Two strictly correlated electrons in a power-law dot

In the continuous plane, two electrons have a density ρ ∝ (1 + r²/4)⁻⁴. Pairs at distance d repel with w = 1/d. V is the least mean repulsion of any plan, a joint distribution of the two positions with density ρ.

Bounds on the repulsion are rounded outwards (lower ones down, upper ones up). Gaps come from the printed numbers.

The distance is at most r₁ + r₂, with equality on opposite sides of the centre. Its mean is therefore at most ∫rρ ≈ 2.356, and as w is falling and convex, V ≥ w(∫rρ) ≥ 0.424. Placing the second electron at −r₁ gives V ≤ ∫ρ/(4r) ≤ 0.737. Convexity also makes it best to match small radii with large ones, since swapping partners brings two distances closer together whenever one pair has both larger radii. With N(r) the mean number within r, the optimal plan has N(r₁) = t and N(r₂) = 2 − t, for t uniform in (0, 1). The two radii meet at r = 1.02.

To bound its energy, cut t into K equal slices. Since w is convex, a pair's mean repulsion in a slice is at least w at its mean distance (Jensen), and at most the chord of w there, drawn across all distances that the positions' ranges allow (w at the least, if they are unbounded). For K = 5, with the chords from unrounded radii:
t | inner radius | outer radius | mean distance | repulsion ≥ | ≤
0 to 0.2 | 0 to 0.378 | 2.15 to ∞ | 0.249 + 2.87 | 0.320 | 0.466
0.2 to 0.4 | 0.378 to 0.556 | 1.69 to 2.15 | 0.470 + 1.89 | 0.423 | 0.432
0.4 to 0.6 | 0.556 to 0.711 | 1.41 to 1.69 | 0.6341 + 1.537 | 0.460 | 0.466
0.6 to 0.8 | 0.711 to 0.862 | 1.20 to 1.41 | 0.7860 + 1.297 | 0.480 | 0.484
0.8 to 1 | 0.862 to 1.02 | 1.02 to 1.20 | 0.93969 + 1.1055 | 0.488 | 0.493

Averaging over the slices, with the last upper bound standing for V in gap/V:
K | V ≥ | V ≤ | gap/V | time
1 | 0.424 | 0.981 | 127% | <0.01 s
2 | 0.430 | 0.579 | 34% | <0.01 s
5 | 0.4342 | 0.4682 | 7.8% | <0.01 s
20 | 0.4367 | 0.4411 | 1.0% | 0.02 s
100 | 0.43720 | 0.43770 | 0.11% | 0.09 s
500 | 0.437262 | 0.437328 | 0.015% | 0.5 s

The dual certificate is the Kantorovich potential u, with u′(r) = w′(r + f), where f is the partner's radius, and u(∞) = 0. Then u(r₁) + u(r₂) − w(d) is greatest on the plan, where it equals 0.833, so V = ∫ρu − 0.833. Uncertified values:
r | N(r) | f | w(r + f) | u(r) | u(f)
0.082 | 0.010 | 4.40 | 0.223 | 0.831 | 0.226
0.18 | 0.048 | 3.14 | 0.301 | 0.824 | 0.310
0.32 | 0.146 | 2.36 | 0.373 | 0.808 | 0.399
0.47 | 0.298 | 1.883 | 0.425 | 0.784 | 0.475
0.6 | 0.456 | 1.60 | 0.455 | 0.758 | 0.530
0.71 | 0.599 | 1.41 | 0.472 | 0.735 | 0.571
0.82 | 0.745 | 1.25 | 0.483 | 0.709 | 0.607
0.94 | 0.901 | 1.104 | 0.489 | 0.681 | 0.642
1.1 | 1.095 | 0.943 | 0.489 | 0.642 | 0.680
1.3 | 1.305 | 0.782 | 0.480 | 0.595 | 0.718
1.7 | 1.609 | 0.549 | 0.445 | 0.509 | 0.769
2.3 | 1.840 | 0.3354 | 0.379 | 0.407 | 0.805